Raising a lower bound with T1 and T2 operators, a few at a time: one Si–H σ bond and one Si–Si σ bond of trisilane with its Si2–H8 bond stretched to 2.75 Å

Trisilane (H₈Si₃, SMILES [SiH3][SiH2][SiH3], with its heavy atoms numbered from the left), with its Si2–H8 bond stretched from 1.47 to 2.75 Å. Bond lengths in Å: Si1–Si2 2.31. We keep 4 electrons in 4 localized RHF/6-31G orbitals, and freeze the other 46. Filled in the mean field: 1 = σ(Si1–Si2), 2 = σ(Si2–H8). Empty: 3 = σ*(Si1–Si2), 4 = σ*(Si2–H8).

Let a_p and b_p remove an up and a down electron from orbital p, and E_pq = a_p†a_q + b_p†b_q. Then H = Σ h_pq E_pq + ½ Σ (pq|rs) (E_pq E_rs − δ_qr E_ps) is defined by these rounded integrals, with h_pq = h_qp and (pq|rs) = (qp|rs) = (rs|pq). Any others are set to zero. That can drop small repulsion integrals. With that and the rounding, this H is only a model of the active space. Energies are in millihartree.
h11 = −1452, h22 = −1132, h33 = −853, h44 = −1027, h12 = −33, h13 = 76, h14 = −27, h23 = 22, h24 = −49, h34 = 49
(11|11) = 468, (11|22) = 214, (11|33) = 379, (11|44) = 262, (22|22) = 385, (22|33) = 202, (22|44) = 360, (33|33) = 344, (33|44) = 242, (44|44) = 376
(12|12) = 10, (13|13) = 78, (14|14) = 18, (23|23) = 8, (24|24) = 128, (34|34) = 14
(11|12) = −5, (11|13) = −10, (11|14) = −6, (11|23) = −21, (11|24) = 68, (22|12) = 15, (22|13) = −35, (22|14) = 18, (22|23) = 10, (22|24) = −74, (22|34) = −15, (33|12) = −3, (33|14) = −2, (33|23) = −16, (33|24) = 58, (44|12) = 12, (44|13) = −51, (44|14) = 12, (44|23) = 7, (44|24) = −33, (44|34) = −9
(12|13) = −10, (12|14) = 12, (12|23) = −4, (12|24) = 3, (12|34) = −9, (13|14) = −4, (13|23) = −4, (13|24) = −21, (14|23) = −6, (14|34) = −14, (23|24) = −12, (23|34) = 7, (24|34) = 8

E₀ is the lowest energy of this finite-basis H for N↑ = 2 up and N↓ = 2 down electrons. Write u_p = a_p†a_p and d_p = b_p†b_p for the occupations. ⟨H⟩ is linear in the moments, the expectation values of normal-ordered products, which make up the reduced density matrices (RDMs). As H is real, we can take the state to be real, so that a product and its adjoint have the same moment. We also average every state over exchanging up and down, so that ⟨d1⟩ = ⟨u1⟩ and so on. Minimizing ⟨H⟩ over all values of the moments that meet a chosen set of necessary conditions is a semidefinite program, and gives a lower bound (the variational 2-RDM method, or bootstrap).

The N-representability conditions that we impose are:
- Sum rules: ⟨(N↑ − 2)X⟩ = ⟨(N↓ − 2)X⟩ = 0, where X is 1, a_p†a_q or b_p†b_q.
- The square O†O has ⟨O†O⟩ ≥ 0 for every real combination O of the operators in a chosen basis, so that their moment matrix ⟨A†B⟩ is positive semidefinite. It has a block for each way of changing N↑ and N↓, up to exchanging them: a†a (with b†b and 1), a†b, aa, ba, a†a†, a†b†, a and a†. Complete blocks give the P (pair), Q (hole pair) and G (particle–hole) conditions.

For a cubic operator O, the three-body terms cancel in the anticommutator {O†, O} = O†O + OO†, which we take as its square. So ⟨{O†, O}⟩ ≥ 0 is one more condition on the same moments (Erdahl). Cubic operators in the basis get blocks of their own, with entries ⟨{A†, B}⟩. The blocks are a†aa (with b†ba) and b†aa, which if complete give the T2 condition, and aaa and baa, which give T1. As in the T2′ condition, block a†aa can also take linear operators L′ and L″, through ⟨(O + L′)†(O + L′) + (O + L″)(O + L″)†⟩ ≥ 0.

This H is small enough to diagonalize, so we do that first. To make a trial state, we take the main kets of the exact lowest state, and optimize and round their amplitudes. This trial state, which we don't normalize, gives an upper bound. In its kets, pq creates the singlet pair a_p†b_q† + a_q†b_p†, and pp creates a_p†b_p†.
ψ = 1000|11 22⟩ − 320|11 44⟩ − 75|22 33⟩ + 41|11 34⟩ + 38|11 24⟩ + 25|33 44⟩ − 16|12 34⟩ − 12|22 44⟩ − 8|11 23⟩ − 8|11 33⟩ − 8|13 44⟩ − 6|12 33⟩ + 6|13 24⟩ − 5|12 44⟩ + 5|13 22⟩ + 5|22 34⟩ − 4|23 44⟩ − 4|24 33⟩ + 3|14 33⟩
Its energy is U ≈ −3528.358, and its correlation energy, counted from its first ket, is 49. The orbitals hold 1.99, 1.80, 0.02 and 0.19 electrons. By the gap we mean U minus the lower bound, and by a gain or loss a rise or fall of the lower bound. We also use E₀ to judge our progress and decide when to stop.

We start with every linear and quadratic operator in the basis. The bound is then −3529.289.

At each step we look for single operators or small groups that would rule out the current minimizer, and shortlist them, mainly by cheap estimates that use ψ. We try each candidate by solving again, and keep the one that raises the bound most per operator. Those that we show or work through are picked afterwards: the winner, and a sample that favours large gains and violations. Choices are made before rounding, and ties or very near ties are broken arbitrarily. Gains, losses and computed bounds follow from the rounded gaps, so a very small gain or loss shows as zero. Moments, matrix entries, weights and other diagnostics are each rounded from unrounded values, so they can disagree in the last digits, or show as zero when small. Numbers are computed in floating point unless they are called proved. Proved bounds are rounded outwards, and the windows between them come from the printed numbers, as do percentages. By the minimizer we mean the optimal moments, taken near their analytic centre if they aren't unique.

The dual solution is a certificate: it writes ⟨H⟩ as the bound plus nonnegative terms, such as weighted squares. A term's slack is its value in ψ, so the slacks add up to the gap and show where the bound, or ψ, falls short. In a tight certificate, an operator's square can therefore have a large weight only if the operator nearly annihilates ψ. A certificate's split into squares isn't unique, so squares that we quote in different places can come from different splits. If a square averages to −v at the minimizer, forcing it up to zero should raise the bound by about kv²/2, where k is its stiffness. A new operator often gains more than that, since it allows other squares too. One extra solve gives the stiffness of every square: 1/k = gᵀ(∇²Φ)⁻¹g, where g is the gradient of that average with respect to the independent moments, and Φ = −μ Σ log det is the interior-point solver's barrier, summed over the blocks and scalar inequalities, at the central path's point with μ = gap/200.

Step 1. The gap is 0.931. We try 22 candidates, and show 8.
The off-diagonal moments that lower the minimizer's energy most, relative to ψ, are ⟨a1†b1†b3a3⟩ = −0.079 (−0.075 in ψ; coefficient 156 in ⟨H⟩, counting every term with this moment), ⟨a1†b1†b4a4⟩ = −0.025 (−0.011 in ψ; coefficient 36 in ⟨H⟩), ⟨a1†b2†b4a3⟩ = 0.026 (0.020 in ψ; coefficient −84 in ⟨H⟩) and ⟨a2†b2†b4a4⟩ = −0.2896 (−0.2882 in ψ; coefficient 256 in ⟨H⟩).
add | lowest eigenvector of the enlarged matrix | eigenvalue −v | eigenvector's square in ψ | k | kv²/2 | gain
b1†a3a1, b2†a4a1 | b1†a3a1 + 0.09 b2†a4a1 | −0.00076 | 0.00034 | 600000 | 0.17 | 0.132
b1†a3a1, b4†a2a1 | b1†a3a1 + 0.03 b4†a2a1 | −0.00056 | 0.00036 | 740000 | 0.12 | 0.091
b1†a4a1, b1†a3a2, b2†a4a2 | 0.8 b2†a4a2 − 0.6 b1†a4a1 + 0.1 b1†a3a2 | −0.0012 | 0.00080 | 130000 | 0.094 | 0.100
b2†a4a3, b3†a4a1, b4†a4a2 | b4†a4a2 + 0.09 b3†a4a1 + 0.04 b2†a4a3 | −0.00083 | 0.00029 | 420000 | 0.14 | 0.168
b2a2a1, b4a3a1, b3a3a2 | b4a3a1 − 0.09 b3a3a2 − 0.04 b2a2a1 | −0.00083 | 0.00029 | 420000 | 0.14 | 0.168
b2a3a1, b1a4a1, b1a3a2 | 0.8 b2a3a1 + 0.6 b1a3a2 − 0.1 b1a4a1 | −0.0012 | 0.00080 | 130000 | 0.094 | 0.100
b2a3a2, b1a4a2 | b1a4a2 − 0.09 b2a3a2 | −0.00076 | 0.00034 | 600000 | 0.17 | 0.132
b1a4a2, b2a4a2 | 0.9 b1a4a2 − 0.5 b2a4a2 | −0.00057 | 0.00035 | 460000 | 0.075 | 0.081
We keep b1†a3a1 and b2†a4a1. To see why b1†a3a1 and b2†a4a1 go together, note that b1†a3a1|12 34⟩ = −b2†a4a1|11 44⟩. These kets have amplitudes −16 and −320 in ψ, so they cancel in b1†a3a1 + 0.05 b2†a4a1. Its square averages to 0.00023 in ψ, against 0.00052 for b1†a3a1 alone. The new certificate has b2†a4a1 in the square of b1†a3a1 + 0.08 b2†a4a1, with weight 262.

Step 2. The gap is 0.799. We try 26 candidates, and show 7.
Slack in each block or other part of the certificate, leaving out any that rounds to zero: a†a 0.46, a†b 0.06, aa 0.01, ba 0.11, a†b† 0.09, b†aa 0.07.
Terms with most slack, taking at most one from each block: the square of u4 + d4 + 0.99 u2 − 1.96 + … with weight 124 has 0.19; the square of b1†a3a1 + 0.08 b2†a4a1 with weight 262 has 0.07.
(a) The minimizer has ⟨u1u4⟩ = 0.0937 (0.0950 in ψ) and ⟨u3⟩ = 0.0088 (0.0081 in ψ). For A = b3a4a1, B = b3a3a2 and C = b2a2a1,
⟨{A†, A}⟩ = 1 − ⟨u1⟩ − ⟨u3⟩ − ⟨u4⟩ + ⟨u1u4⟩ + ⟨u1d3⟩ + ⟨u3d4⟩ = 0.0018
⟨{A†, B}⟩ = ⟨a1†a4†a3a2⟩ = 0.0100, ⟨{B†, B}⟩ = 1 − ⟨u2⟩ − 2⟨u3⟩ + ⟨u2u3⟩ + ⟨u2d3⟩ + ⟨u3d3⟩ = 0.10
⟨{A†, C}⟩ = ⟨a2†b2†b4a3⟩ = 0.038, ⟨{B†, C}⟩ = −⟨a1†b2†b3a3⟩ = −0.01, ⟨{C†, C}⟩ = 1 − ⟨u1⟩ − 2⟨u2⟩ + ⟨u1u2⟩ + ⟨u1d2⟩ + ⟨u2d2⟩ = 0.90
So O = A − 0.1B − 0.04C has ⟨{O†, O}⟩ = −0.00088, against 0.00045 in ψ.
Adding b2a2a1, b3a4a1 and b3a3a2 would give the enlarged matrix the lowest eigenvalue −0.00084, whose eigenvector's square has stiffness 180000, which suggests a gain of 0.064. They gain 0.061, though none of them helps alone.
(b) The minimizer has ⟨a1†b1†b2a2⟩ = 0.0075 (0.0043 in ψ; coefficient 20 in ⟨H⟩). For A = b2†a3a1, B = b2†a4a2, C = b1†a3a2 and D = b2†a4a1,
⟨{A†, A}⟩ = ⟨u2⟩ + ⟨u1u3⟩ − ⟨u1d2⟩ − ⟨u2d3⟩ = 0.00147
⟨{A†, B}⟩ = ⟨a1†a3†a4a2⟩ = 0.00005, ⟨{B†, B}⟩ = ⟨u2⟩ + ⟨u2u4⟩ − ⟨u2d2⟩ − ⟨u2d4⟩ = 0.0005
⟨{A†, C}⟩ = −⟨a1†b1†b2a2⟩ = −0.0075, ⟨{B†, C}⟩ = −⟨a1†b4†b3a2⟩ = −0.0074, ⟨{C†, C}⟩ = ⟨u1⟩ − ⟨u1d2⟩ − ⟨u1d3⟩ + ⟨u2u3⟩ = 0.097
⟨{A†, D}⟩ = ⟨u1a3†a4⟩ − ⟨d2a3†a4⟩ = −0.0120, ⟨{B†, D}⟩ = ⟨u4a1†a2⟩ − ⟨d2a1†a2⟩ = −0.0003, ⟨{C†, D}⟩ = 0, ⟨{D†, D}⟩ = ⟨u2⟩ + ⟨u1u4⟩ − ⟨u1d2⟩ − ⟨u2d4⟩ = 0.096
So O = A + 0.6B + 0.1C + 0.1D has ⟨{O†, O}⟩ = −0.0012, against 0.00023 in ψ.
Adding b1†a3a2, b2†a3a1 and b2†a4a2 would give eigenvalue −0.0011 and stiffness 220000, so we expect 0.13. They gain 0.197, and separately they gain 0.000, 0.016 and 0.000.
Gains from other candidates: b1†a3a2 and b2†a3a1 → 0.047; b1†a4a2 → 0.043; b2†a3a1 → 0.016; b3†a2a1 → 0.028; b3†a4a3 → 0.010.
We keep b1†a3a2, b2†a3a1 and b2†a4a2.

Step 3. The gap is 0.602. We try 26 candidates, and show 10.
(a) The minimizer has ⟨a2†b2†b3a3⟩ = 0.006 (−0.007 in ψ; coefficient 16 in ⟨H⟩) and ⟨a1†b2†b3a4⟩ = 0.026 (0.015 in ψ; coefficient −24 in ⟨H⟩). For A = b2†a3a1, B = b2†a4a2, C = b2†a4a1 and D = b3†a2a1,
⟨{A†, A}⟩ = ⟨u2⟩ + ⟨u1u3⟩ − ⟨u1d2⟩ − ⟨u2d3⟩ = 0.00154
⟨{A†, B}⟩ = ⟨a1†a3†a4a2⟩ = 0.00038, ⟨{B†, B}⟩ = ⟨u2⟩ + ⟨u2u4⟩ − ⟨u2d2⟩ − ⟨u2d4⟩ = 0.00098
⟨{A†, C}⟩ = ⟨u1a3†a4⟩ − ⟨d2a3†a4⟩ = −0.0114, ⟨{B†, C}⟩ = ⟨u4a1†a2⟩ − ⟨d2a1†a2⟩ = 0.0004, ⟨{C†, C}⟩ = ⟨u2⟩ + ⟨u1u4⟩ − ⟨u1d2⟩ − ⟨u2d4⟩ = 0.096
⟨{A†, D}⟩ = −⟨a2†b2†b3a3⟩ = −0.0055, ⟨{B†, D}⟩ = ⟨a1†b2†b3a4⟩ = 0.0260, ⟨{C†, D}⟩ = −⟨a2†b2†b4a3⟩ = −0.037, ⟨{D†, D}⟩ = ⟨u3⟩ + ⟨u1u2⟩ − ⟨u1d3⟩ − ⟨u2d3⟩ = 0.90
So O = A − 0.9B + 0.1C + 0.04D has ⟨{O†, O}⟩ = −0.00091, against 0.0013 in ψ.
Adding b3†a2a1 would give eigenvalue −0.00073 and stiffness 170000, so we expect 0.045. It gains 0.069.
(b) The minimizer has ⟨a1†b4†b3a2⟩ = 0.010 (0.005 in ψ; coefficient −36 in ⟨H⟩). For A = b1†a3a1, B = b2†a4a1 and C = b4†a2a1,
⟨{A†, A}⟩ = ⟨u1⟩ + ⟨u1u3⟩ − ⟨u1d1⟩ − ⟨u1d3⟩ = 0.00100
⟨{A†, B}⟩ = −⟨a1†b4†b3a2⟩ = −0.00972, ⟨{B†, B}⟩ = ⟨u2⟩ + ⟨u1u4⟩ − ⟨u1d2⟩ − ⟨u2d4⟩ = 0.0956
⟨{A†, C}⟩ = −⟨a1†b2†b3a4⟩ = −0.0260, ⟨{B†, C}⟩ = −⟨a2†b2†b4a4⟩ = 0.2893, ⟨{C†, C}⟩ = ⟨u4⟩ + ⟨u1u2⟩ − ⟨u1d4⟩ − ⟨u2d4⟩ = 0.898
So O = A + 0.47B − 0.12C has ⟨{O†, O}⟩ = −0.00048, against 0.0011 in ψ.
Adding b4†a2a1 would give eigenvalue −0.0010 and stiffness 98000, so we expect 0.049. It gains 0.059.
Gains from other candidates: b2†a2a1 → 0.015; b2†a4a3 → 0.005; b2†a4a3, b3†a4a1 and b3†a3a2 → 0.053; b3†a3a1 → 0.006; b3†a3a2 → 0.017; b4†a3a1 → 0.011; b4†a4a3 → 0.008; b2a3a1 and b1a4a3 → 0.005.
We keep b3†a2a1, which takes two electrons from σ(Si1–Si2) and σ(Si2–H8) and puts one into σ*(Si1–Si2). Note that b2†a4a2|12 34⟩ = −b3†a2a1|11 22⟩. These kets have amplitudes −16 and 1000 in ψ, so they cancel in b2†a4a2 − 0.016 b3†a2a1. Its square averages to 0.00035 in ψ, against 0.00058 for b2†a4a2 alone. The new certificate has b3†a2a1 in the square of b2†a4a2 − 0.49 b1†a3a1 − 0.09 b2†a3a1 − 0.022 b3†a2a1 + …, with weight 176, and its cross terms with b3†a2a1 supply −7.8 of the coefficient −24 of ⟨a1†b2†b3a4⟩ in ⟨H⟩.

Step 4. The gap is 0.533. We try 25 candidates.
Slack by part: a†a 0.28, a†b 0.05, aa 0.02, ba 0.03, a†a† 0.02, a†b† 0.05, b†aa 0.08.
Off the diagonal, the energy is lowered most by ⟨a1†b2†b4a3⟩ = 0.025 (0.020 in ψ; coefficient −84 in ⟨H⟩), ⟨d2a1†a4⟩ = −0.004 (0.000 in ψ; coefficient 72 in ⟨H⟩), ⟨d4a1†a3⟩ = 0.0042 (0.0029 in ψ; coefficient −204 in ⟨H⟩) and ⟨a1†b1†b3a3⟩ = −0.0763 (−0.0746 in ψ; coefficient 156 in ⟨H⟩).
As a check, we then solve for each operator not yet in block b†aa, with these gains: b1†a2a1 → 0.010; b1†a4a1 → 0.041; b1†a4a2 → 0.047; b1†a4a3 → 0.005; b2†a2a1 → 0.010; b2†a3a2 → 0.010; b2†a4a3 → 0.019; b3†a3a1 → 0.010; b3†a4a1 → 0.003; b3†a3a2 → 0.013; b3†a4a2 → 0.008; b3†a4a3 → 0.003; b4†a2a1 → 0.012; b4†a3a1 → 0.019; b4†a4a1 → 0.001; b4†a3a2 → 0.018; b4†a4a2 → 0.048; b4†a4a3 → 0.013.
The best of these is also the best of our candidates. We keep b4†a4a2, which takes two electrons from σ(Si2–H8) and σ*(Si2–H8) and puts one into σ*(Si2–H8).

Step 5. The gap is 0.485. We try 24 candidates, and show 10.
(a) The minimizer has ⟨a1†b2†b1a4⟩ = −0.0007 (−0.0002 in ψ; coefficient 48 in ⟨H⟩). For A = b1†a2a1, B = b2†a4a2 and C = b4†a4a2,
⟨{A†, A}⟩ = ⟨u1⟩ + ⟨u1u2⟩ − ⟨u1d1⟩ − ⟨u1d2⟩ = 0.00018
⟨{A†, B}⟩ = ⟨a1†b2†b1a4⟩ = −0.00074, ⟨{B†, B}⟩ = ⟨u2⟩ + ⟨u2u4⟩ − ⟨u2d2⟩ − ⟨u2d4⟩ = 0.0008
⟨{A†, C}⟩ = ⟨a1†b4†b1a4⟩ = −0.0005, ⟨{B†, C}⟩ = ⟨a2†a4⟩ − ⟨d2a2†a4⟩ − ⟨d4a2†a4⟩ = −0.0004, ⟨{C†, C}⟩ = ⟨u4⟩ + ⟨u2u4⟩ − ⟨u2d4⟩ − ⟨u4d4⟩ = 0.002
So O = A + 0.7B + 0.3C has ⟨{O†, O}⟩ = −0.00075, against 0.00010 in ψ.
Adding b1†a2a1 would give eigenvalue −0.00061 and stiffness 130000, so we expect 0.024. It gains 0.017.
(b) For A = b1†a4a2, B = b2†a3a1, C = b1†a3a2 and D = b3†a2a1,
⟨{A†, A}⟩ = ⟨u1⟩ − ⟨u1d2⟩ − ⟨u1d4⟩ + ⟨u2u4⟩ = 0.00154
⟨{A†, B}⟩ = 0, ⟨{B†, B}⟩ = ⟨u2⟩ + ⟨u1u3⟩ − ⟨u1d2⟩ − ⟨u2d3⟩ = 0.0017
⟨{A†, C}⟩ = −⟨d1a3†a4⟩ + ⟨u2a3†a4⟩ = 0.01173, ⟨{B†, C}⟩ = −⟨a1†b1†b2a2⟩ = −0.0057, ⟨{C†, C}⟩ = ⟨u1⟩ − ⟨u1d2⟩ − ⟨u1d3⟩ + ⟨u2u3⟩ = 0.098
⟨{A†, D}⟩ = ⟨a1†b1†b4a3⟩ = 0.0042, ⟨{B†, D}⟩ = −⟨a2†b2†b3a3⟩ = 0.004, ⟨{C†, D}⟩ = ⟨a1†b1†b3a3⟩ = −0.076, ⟨{D†, D}⟩ = ⟨u3⟩ + ⟨u1u2⟩ − ⟨u1d3⟩ − ⟨u2d3⟩ = 0.90
So O = A − 0.4B − 0.16C − 0.02D has ⟨{O†, O}⟩ = −0.00039, against 0.00010 in ψ.
Adding b1†a4a2 would give eigenvalue −0.00043 and stiffness 420000, so we expect 0.039. It gains 0.052.
Gains from other candidates: b1†a4a1 → 0.052; b2†a2a1 → 0.012; b2†a4a3 → 0.010; b3†a3a1 → 0.010; b3†a3a1, b3†a4a1 and b3†a3a2 → 0.036; b3†a4a2 → 0.006; b4†a2a1 → 0.021; b2a3a1 and b1a4a3 → 0.005.
We keep b1†a4a2, which takes two electrons from σ(Si2–H8) and σ*(Si2–H8) and puts one into σ(Si1–Si2). Note that (b1†a4a2)†|11 34⟩ = −(b1†a3a2)†|11 44⟩. These kets have amplitudes 41 and −320 in ψ, so they cancel in the adjoint of b1†a4a2 − 0.13 b1†a3a2. Its square averages to 0.00037 in ψ, against 0.0018 for b1†a4a2 alone. The new certificate has b1†a4a2 in the square of b1†a4a2 − 0.5 b2†a3a1 − 0.28 b1†a3a1 − 0.15 b1†a3a2 − 0.018 b3†a2a1 + …, with weight 216, and its cross terms with b1†a4a2 supply −7.8 of the coefficient −16 of ⟨a1†b1†b4a3⟩ in ⟨H⟩.

Step 6. The gap is 0.433. We try 23 candidates, and show 9.
Terms with most slack: the square of u2 + d2 − 0.94 a2†a4 − 1.93 + … with weight 98 has 0.13; the square of a1†b1 − 0.71 a4†b4 − 0.52 a2†b4 + 0.39 a3†b3 + … with weight 23 has 0.035.
(a) The minimizer has ⟨u1u4⟩ = 0.0937 (0.0950 in ψ). For A = b1†a4a1, B = b1†a3a2 and C = b3†a2a1,
⟨{A†, A}⟩ = ⟨u1⟩ + ⟨u1u4⟩ − ⟨u1d1⟩ − ⟨u1d4⟩ = 0.00075
⟨{A†, B}⟩ = ⟨a1†a4†a3a2⟩ = 0.0091, ⟨{B†, B}⟩ = ⟨u1⟩ − ⟨u1d2⟩ − ⟨u1d3⟩ + ⟨u2u3⟩ = 0.098
⟨{A†, C}⟩ = −⟨a1†b2†b4a3⟩ = −0.024, ⟨{B†, C}⟩ = ⟨a1†b1†b3a3⟩ = −0.08, ⟨{C†, C}⟩ = ⟨u3⟩ + ⟨u1u2⟩ − ⟨u1d3⟩ − ⟨u2d3⟩ = 0.90
So O = A − 0.1B + 0.02C has ⟨{O†, O}⟩ = −0.00037, against 0.00039 in ψ.
Adding b1†a4a1 would give eigenvalue −0.0011 and stiffness 96000, so we expect 0.058. It gains 0.056.
(b) The minimizer has ⟨a1†b2†b1a4⟩ = −0.0006 (−0.0002 in ψ; coefficient 48 in ⟨H⟩). For A = b1†a2a1, B = b2†a4a2 and C = b4†a4a2,
⟨{A†, A}⟩ = ⟨u1⟩ + ⟨u1u2⟩ − ⟨u1d1⟩ − ⟨u1d2⟩ = 0.00004
⟨{A†, B}⟩ = ⟨a1†b2†b1a4⟩ = −0.00057, ⟨{B†, B}⟩ = ⟨u2⟩ + ⟨u2u4⟩ − ⟨u2d2⟩ − ⟨u2d4⟩ = 0.0007
⟨{A†, C}⟩ = ⟨a1†b4†b1a4⟩ = −0.0004, ⟨{B†, C}⟩ = ⟨a2†a4⟩ − ⟨d2a2†a4⟩ − ⟨d4a2†a4⟩ = −0.0005, ⟨{C†, C}⟩ = ⟨u4⟩ + ⟨u2u4⟩ − ⟨u2d4⟩ − ⟨u4d4⟩ = 0.0019
So O = A + 0.6B + 0.3C has ⟨{O†, O}⟩ = −0.00064, against 0.000083 in ψ.
Adding b1†a2a1 would give eigenvalue −0.00072 and stiffness 180000, so we expect 0.047. It gains 0.037.
(c) The minimizer has ⟨u1d4⟩ = 0.0936 (0.0948 in ψ) and ⟨u3⟩ = 0.0087 (0.0081 in ψ). For A = b1a4a3 and B = b2a3a1,
⟨{A†, A}⟩ = 1 − ⟨u1⟩ − ⟨u3⟩ − ⟨u4⟩ + ⟨u1d3⟩ + ⟨u1d4⟩ + ⟨u3u4⟩ = 0.00004
⟨{A†, B}⟩ = −⟨a1†b2†b1a4⟩ = 0.00057, ⟨{B†, B}⟩ = 1 − ⟨u1⟩ − ⟨u2⟩ − ⟨u3⟩ + ⟨u1u3⟩ + ⟨u1d2⟩ + ⟨u2d3⟩ = 0.0007
So O = A − 0.6B has ⟨{O†, O}⟩ = −0.00039, against 0.00012 in ψ.
Adding b2a3a1 and b1a4a3 would give eigenvalue −0.00028 and stiffness 140000, so we expect 0.005. They gain 0.006, though neither helps alone.
Gains from other candidates: u1a2, b1†b4a1 and d1a2 → 0.002; b2†a2a1 → 0.029; b2†a3a2 → 0.036; b2†a4a3 → 0.028; b3†a3a2 → 0.004; b3†a4a3 → 0.005.
We keep b1†a4a1, which takes two electrons from σ(Si1–Si2) and σ*(Si2–H8) and puts one into σ(Si1–Si2). The new certificate has b1†a4a1 in the square of b2†a4a2 − 0.83 b1†a4a1 − 0.62 b1†a3a1 − 0.43 b1†a4a2 + …, with weight 50, and its cross terms with b1†a4a1 supply 36 of the coefficient 48 of ⟨u4a1†a2⟩ in ⟨H⟩.

Step 7. The gap is 0.377. We try 23 candidates, and show 10.
Slack by part: a†a 0.230, a†b 0.041, aa 0.002, ba 0.021, a†a† 0.002, a†b† 0.028, b†aa 0.053.
Off the diagonal, the energy is lowered most by ⟨d2a1†a4⟩ = −0.005 (0.000 in ψ; coefficient 72 in ⟨H⟩), ⟨u2a1†a4⟩ = −0.005 (0.000 in ψ; coefficient 60 in ⟨H⟩), ⟨a1†b2†b4a3⟩ = 0.0234 (0.0199 in ψ; coefficient −84 in ⟨H⟩) and ⟨d4a1†a3⟩ = 0.0042 (0.0029 in ψ; coefficient −204 in ⟨H⟩).
add | eigenvector | −v | in ψ | k | kv²/2 | gain
b1†a2a1 | 0.8 b1†a2a1 − 0.5 b1†a4a2 + 0.2 b4†a4a2 + 0.2 b2†a4a2 + … | −0.00053 | 0.00014 | 200000 | 0.028 | 0.024
b2†a3a2 | 0.7 b1†a4a1 − 0.5 b2†a3a2 − 0.4 b4†a4a2 − 0.3 b1†a3a1 + … | −0.00029 | 0.000070 | 210000 | 0.009 | 0.016
b2†a4a3, b3†a3a2 | 0.6 b1†a4a1 − 0.5 b4†a4a2 − 0.4 b2†a4a2 + 0.4 b3†a3a2 + … | −0.00046 | 0.00025 | 260000 | 0.028 | 0.053
b2†a4a3, b3†a3a2, b4†a3a1 | 0.5 b4†a4a2 − 0.4 b3†a3a2 − 0.4 b4†a3a1 + 0.4 b2†a4a2 + … | −0.00059 | 0.00020 | 180000 | 0.031 | 0.071
b3†a4a3 | 0.6 b3†a4a3 + 0.4 b1†a4a1 − 0.4 b2†a4a2 − 0.4 b2†a3a1 + … | −0.00037 | 0.000083 | 310000 | 0.021 | 0.033
b4†a2a1 | 0.6 b1†a3a1 − 0.5 b2†a3a1 − 0.5 b1†a4a1 − 0.2 b4†a2a1 + … | −0.00054 | 0.00016 | 130000 | 0.019 | 0.038
b4†a3a1 | 0.5 b1†a4a1 − 0.5 b1†a3a1 − 0.5 b4†a3a1 + 0.4 b2†a3a1 + … | −0.00016 | 0.00014 | 500000 | 0.006 | 0.015
b4†a4a1 | 0.9 b1†a4a1 + 0.3 b4†a4a1 − 0.3 b4†a4a2 + 0.2 b1†a4a2 + … | −0.00023 | 0.00017 | 170000 | 0.004 | 0.012
b4†a4a3 | 0.6 b1†a4a1 − 0.5 b4†a4a3 − 0.4 b4†a4a2 − 0.3 b1†a3a1 + … | −0.00027 | 0.000079 | 170000 | 0.006 | 0.010
b4a2a1, b4a4a1 | b4a2a1 + 0.1 b4a4a1 | −0.00018 | 0.000081 | 540000 | 0.009 | 0.007
We keep b4†a2a1, which takes two electrons from σ(Si1–Si2) and σ(Si2–H8) and puts one into σ*(Si2–H8). Note that b2†a4a1|11 44⟩ = −b4†a2a1|11 22⟩. These kets have amplitudes −320 and 1000 in ψ, so they cancel in b2†a4a1 − 0.32 b4†a2a1. Its square averages to 0.0056 in ψ, against 0.10 for b2†a4a1 alone. The new certificate has b4†a2a1 in the square of b2†a3a1 − 0.92 b1†a3a1 + 0.43 b1†a4a1 − 0.34 b2†a4a1 + 0.14 b4†a2a1 + …, with weight 90, and its cross terms with b4†a2a1 supply −26 of the coefficient −48 of ⟨a2†b2†b4a3⟩ in ⟨H⟩.

Step 8. The gap is 0.339. We try 23 candidates, and show 9.
add | eigenvector | −v | in ψ | k | kv²/2 | gain
b1†a2a1 | 0.8 b1†a2a1 − 0.5 b1†a4a2 + 0.2 b4†a4a2 + 0.2 b2†a4a2 + … | −0.00060 | 0.00014 | 210000 | 0.038 | 0.032
b2†a2a1 | 0.8 b2†a2a1 − 0.5 b2†a3a1 + 0.3 b1†a3a1 + 0.2 b2†a4a1 + … | −0.00043 | 0.000060 | 140000 | 0.013 | 0.019
b2†a3a2 | 0.7 b2†a3a2 + 0.5 b4†a4a2 − 0.3 b2†a4a1 + 0.3 b2†a3a1 + … | −0.00052 | 0.00019 | 100000 | 0.014 | 0.021
b2†a4a3 | 0.6 b1†a4a1 − 0.6 b4†a4a2 − 0.3 b2†a3a1 − 0.023 b2†a4a3 + … | −0.00020 | 0.000045 | 810000 | 0.016 | 0.036
b3†a3a2 | 0.7 b2†a4a2 − 0.4 b1†a4a1 − 0.3 b1†a3a1 − 0.3 b3†a3a2 + … | −0.00013 | 0.00015 | 380000 | 0.003 | 0.009
b3†a4a3 | 0.7 b3†a4a3 − 0.4 b2†a4a2 + 0.4 b1†a4a1 − 0.3 b4†a4a2 + … | −0.00041 | 0.000081 | 340000 | 0.029 | 0.039
b4†a3a1 | 0.8 b2†a3a1 − 0.4 b4†a3a1 + 0.3 b1†a4a1 + 0.2 b2†a4a2 + … | −0.00010 | 0.000034 | 1400000 | 0.007 | 0.017
b4†a3a2 | 0.6 b1†a4a1 − 0.5 b4†a4a2 − 0.4 b2†a3a1 + 0.07 b4†a3a2 + … | −0.00019 | 0.000060 | 1100000 | 0.020 | 0.038
b2a4a1, b2a3a2, b2a4a3 | b2a4a3 − 0.3 b2a4a1 + 0.1 b2a3a2 | −0.00022 | 0.000045 | 480000 | 0.012 | 0.010
We keep b3†a4a3, which takes two electrons from σ*(Si1–Si2) and σ*(Si2–H8) and puts one into σ*(Si1–Si2).

Step 9. The gap is 0.300. We try 22 candidates, and show 11.
(a) The minimizer has ⟨u2a1†a4⟩ = −0.005 (0.000 in ψ; coefficient 60 in ⟨H⟩). For A = b1†a2a1 and B = b1†a4a2,
⟨{A†, A}⟩ = ⟨u1⟩ + ⟨u1u2⟩ − ⟨u1d1⟩ − ⟨u1d2⟩ = 0.00016
⟨{A†, B}⟩ = ⟨d1a1†a4⟩ − ⟨u2a1†a4⟩ = 0.00068, ⟨{B†, B}⟩ = ⟨u1⟩ − ⟨u1d2⟩ − ⟨u1d4⟩ + ⟨u2u4⟩ = 0.0019
So O = A − 0.3B has ⟨{O†, O}⟩ = −0.000077, against 0.00015 in ψ.
Adding b1†a2a1 would give eigenvalue −0.00050 and stiffness 190000, so we expect 0.024. It gains 0.024.
(b) The minimizer has ⟨d2a2†a3⟩ = −0.0075 (−0.0071 in ψ; coefficient 40 in ⟨H⟩) and ⟨u3⟩ = 0.0085 (0.0081 in ψ). For A = b2a4a3, B = b2a4a2 and C = b1a3a1,
⟨{A†, A}⟩ = 1 − ⟨u2⟩ − ⟨u3⟩ − ⟨u4⟩ + ⟨u2d3⟩ + ⟨u2d4⟩ + ⟨u3u4⟩ = 0.00128
⟨{A†, B}⟩ = −⟨a2†a3⟩ + ⟨d2a2†a3⟩ + ⟨u4a2†a3⟩ = −0.00170, ⟨{B†, B}⟩ = 1 − 2⟨u2⟩ − ⟨u4⟩ + ⟨u2u4⟩ + ⟨u2d2⟩ + ⟨u2d4⟩ = 0.0018
⟨{A†, C}⟩ = −⟨a1†b1†b4a2⟩ = −0.0007, ⟨{B†, C}⟩ = 0, ⟨{C†, C}⟩ = 1 − 2⟨u1⟩ − ⟨u3⟩ + ⟨u1u3⟩ + ⟨u1d1⟩ + ⟨u1d3⟩ = 0.0019
So O = A + 0.8B + 0.3C has ⟨{O†, O}⟩ = −0.00054, against 0.00013 in ψ.
Adding b1a3a1, b2a4a2 and b2a4a3 would give eigenvalue −0.00032 and stiffness 140000, so we expect 0.007. They gain 0.007, though none of them helps alone.
(c) The minimizer has ⟨u3d4⟩ = 0.0036 (0.0028 in ψ) and ⟨u3a1†a4⟩ = 0.00066 (0.00035 in ψ; coefficient −8 in ⟨H⟩). For A = b3†a4a3, B = b3†a3a1 and C = b1†a3a2,
⟨{A†, A}⟩ = ⟨u3⟩ + ⟨u3u4⟩ − ⟨u3d3⟩ − ⟨u3d4⟩ = 0.00027
⟨{A†, B}⟩ = −⟨u3a1†a4⟩ + ⟨d3a1†a4⟩ = −0.00076, ⟨{B†, B}⟩ = ⟨u3⟩ + ⟨u1u3⟩ − ⟨u1d3⟩ − ⟨u3d3⟩ = 0.00206
⟨{A†, C}⟩ = ⟨a1†b4†b2a3⟩ = −0.0026, ⟨{B†, C}⟩ = −⟨a1†b1†b3a2⟩ = −0.0009, ⟨{C†, C}⟩ = ⟨u1⟩ − ⟨u1d2⟩ − ⟨u1d3⟩ + ⟨u2u3⟩ = 0.10
So O = A + 0.4B + 0.03C has ⟨{O†, O}⟩ = −0.00010, against 0.00023 in ψ.
Adding b3†a3a1 would give eigenvalue −0.00028 and stiffness 340000, so we expect 0.013. It gains 0.027.
Gains from other candidates: b2†a2a1 → 0.022; b2†a3a2 → 0.015; b2†a4a3 → 0.024; b3†a4a1 → 0.006; b3†a4a2 → 0.026; b4†a3a2 → 0.025; b1a3a1, b1a4a3 and b2a4a3 → 0.012; b2a4a1, b2a4a2 and b2a4a3 → 0.005.
We keep b3†a3a1, which takes two electrons from σ(Si1–Si2) and σ*(Si1–Si2) and puts one into σ*(Si1–Si2).

Step 10. The gap is 0.273. We try 22 candidates, and show 7.
Slack by part: a†a 0.181, a†b 0.023, ba 0.017, a†b† 0.017, b†aa 0.035.
Terms with most slack: the square of a2†a4 + b2†b4 − 0.73 u2 + 1.38 + … with weight 102 has 0.11.
(a) The minimizer has ⟨u2a1†a4⟩ = −0.005 (0.000 in ψ; coefficient 60 in ⟨H⟩). For A = b1†a2a1, B = b1†a4a2 and C = b2†a4a1,
⟨{A†, A}⟩ = ⟨u1⟩ + ⟨u1u2⟩ − ⟨u1d1⟩ − ⟨u1d2⟩ = 0.00020
⟨{A†, B}⟩ = ⟨d1a1†a4⟩ − ⟨u2a1†a4⟩ = 0.00069, ⟨{B†, B}⟩ = ⟨u1⟩ − ⟨u1d2⟩ − ⟨u1d4⟩ + ⟨u2u4⟩ = 0.0019
⟨{A†, C}⟩ = −⟨a1†b4†b2a2⟩ = 0.0021, ⟨{B†, C}⟩ = −⟨a1†b1†b2a2⟩ = −0.0050, ⟨{C†, C}⟩ = ⟨u2⟩ + ⟨u1u4⟩ − ⟨u1d2⟩ − ⟨u2d4⟩ = 0.10
So O = A − 0.4B − 0.04C has ⟨{O†, O}⟩ = −0.00022, against 0.00021 in ψ.
Adding b1†a2a1 would give eigenvalue −0.00051 and stiffness 260000, so we expect 0.034. It gains 0.039.
(b) The minimizer has ⟨u4a1†a3⟩ = 0.0033 (0.0021 in ψ; coefficient −148 in ⟨H⟩) and ⟨u2d3⟩ = 0.0050 (0.0055 in ψ). For A = b2a4a3, B = b2a4a1 and C = b2a3a2,
⟨{A†, A}⟩ = 1 − ⟨u2⟩ − ⟨u3⟩ − ⟨u4⟩ + ⟨u2d3⟩ + ⟨u2d4⟩ + ⟨u3u4⟩ = 0.00127
⟨{A†, B}⟩ = −⟨a1†a3⟩ + ⟨u4a1†a3⟩ + ⟨d2a1†a3⟩ = −0.00057, ⟨{B†, B}⟩ = 1 − ⟨u1⟩ − ⟨u2⟩ − ⟨u4⟩ + ⟨u1u4⟩ + ⟨u1d2⟩ + ⟨u2d4⟩ = 0.0023
⟨{A†, C}⟩ = ⟨a2†a4⟩ − ⟨d2a2†a4⟩ − ⟨u3a2†a4⟩ = −0.0116, ⟨{B†, C}⟩ = ⟨a1†a4†a3a2⟩ = 0.0086, ⟨{C†, C}⟩ = 1 − 2⟨u2⟩ − ⟨u3⟩ + ⟨u2u3⟩ + ⟨u2d2⟩ + ⟨u2d3⟩ = 0.097
So O = A − 0.3B + 0.14C has ⟨{O†, O}⟩ = −0.00025, against 0.000049 in ψ.
Adding b2a4a1, b2a3a2 and b2a4a3 would give eigenvalue −0.00023 and stiffness 480000, so we expect 0.013. They gain 0.011, though none of them helps alone.
Gains from other candidates: b1†a4a3 → 0.013; b2†a2a1 → 0.027; b2†a3a2 → 0.024; b2†a4a3 → 0.025; b4†a3a2 → 0.026.
We keep b1†a2a1, which takes two electrons from σ(Si1–Si2) and σ(Si2–H8) and puts one into σ(Si1–Si2).

In tables, O combines the new operators, and perhaps some already in the basis, so that its square has a negative average at the minimizer.

Steps 11 to 14, showing only what we keep:
step | gap | add | O | ⟨{O†, O}⟩ | in ψ | gain
11 | 0.234 | b2†a2a1 | b2†a2a1 − 0.9 b2†a3a1 − 0.05 b1†a3a2 | −0.00067 | 0.00016 | 0.035
12 | 0.199 | b4†a3a1 | b4†a3a1 − 0.8 b2†a3a1 + 0.7 b3†a4a3 + 0.6 b2†a2a1 | −0.00036 | 0.00015 | 0.028
13 | 0.171 | b2†a4a3 | b2†a3a1 − 0.8 b2†a2a1 − 0.8 b4†a3a1 + 0.6 b4†a4a2 + 0.05 b1†a3a2 + 0.04 b2†a4a3 | −0.00039 | 0.000089 | 0.038
14 | 0.133 | b2†a3a2, b4†a4a3 | b2†a3a2 + 0.9 b4†a4a3 − 0.4 b2†a4a1 + 0.1 b4†a2a1 − 0.07 b2†a4a3 − 0.02 b3†a2a1 | −0.00048 | 0.00014 | 0.068

With 18 operators added, the bound is −3528.423 and the gap is 0.065. We stop here, because little is left to gain in this way.

To judge what completing one block would gain, we can add up kv²/2 over the negative eigenvectors that it would have at the last minimizer:
block | lowest eigenvalue | Σ kv²/2 | gain
a†aa | −0.00073 | 0.13 | 0.055
b†aa | −0.00031 | 0.017 | 0.022
aaa | 0 | 0 | 0.000
baa | −0.00031 | 0.017 | 0.022
Completing every cubic block would leave a gap of 0.010.

The sum-of-squares certificate for the conditions that we chose, rounded to rational numbers and verified in exact arithmetic, proves E₀ ≥ −3528.423. These are some of its main squares:
weight | operator | slack
256 | a2†b2† + 0.32 a4†b4† + 0.17 a1†b2† + 0.17 a2†b1† + … | 0.014
300 | b2†a3a1 + 0.43 b4†a4a2 − 0.34 b4†a3a1 − 0.29 b1†a4a1 + … | 0.005
217 | b1†a4a1 + 0.36 b3†a4a3 − 0.33 b2†a4a2 − 0.25 b2†a3a2 + … | 0.001
203 | b1†a4a2 + 0.54 b2†a3a2 + 0.24 b1†a3a1 + 0.22 b2†a4a2 + … | 0.001
176 | b2†a4a2 − 0.52 b2†a3a2 + 0.48 b4†a4a2 − 0.44 b4†a4a3 + … | 0.002
68 | b2†a3a2 − 0.72 b3†a4a3 + 0.5 b4†a4a3 − 0.36 b2†a4a1 + … | 0.001
Since b2†a3a1 takes an electron from the nearly empty σ*(Si1–Si2), and its adjoint puts an electron into the nearly full σ(Si1–Si2), both nearly annihilate ψ, and its square averages to only 0.0017 there.

With the trial state, we have proved −3528.423 ≤ E₀ ≤ −3528.357, a window of 0.066, or 0.13% of ψ's correlation energy. Our earlier diagonalization gave E₀ ≈ −3528.367, so the lower bound is off by 0.056 and the upper by 0.010.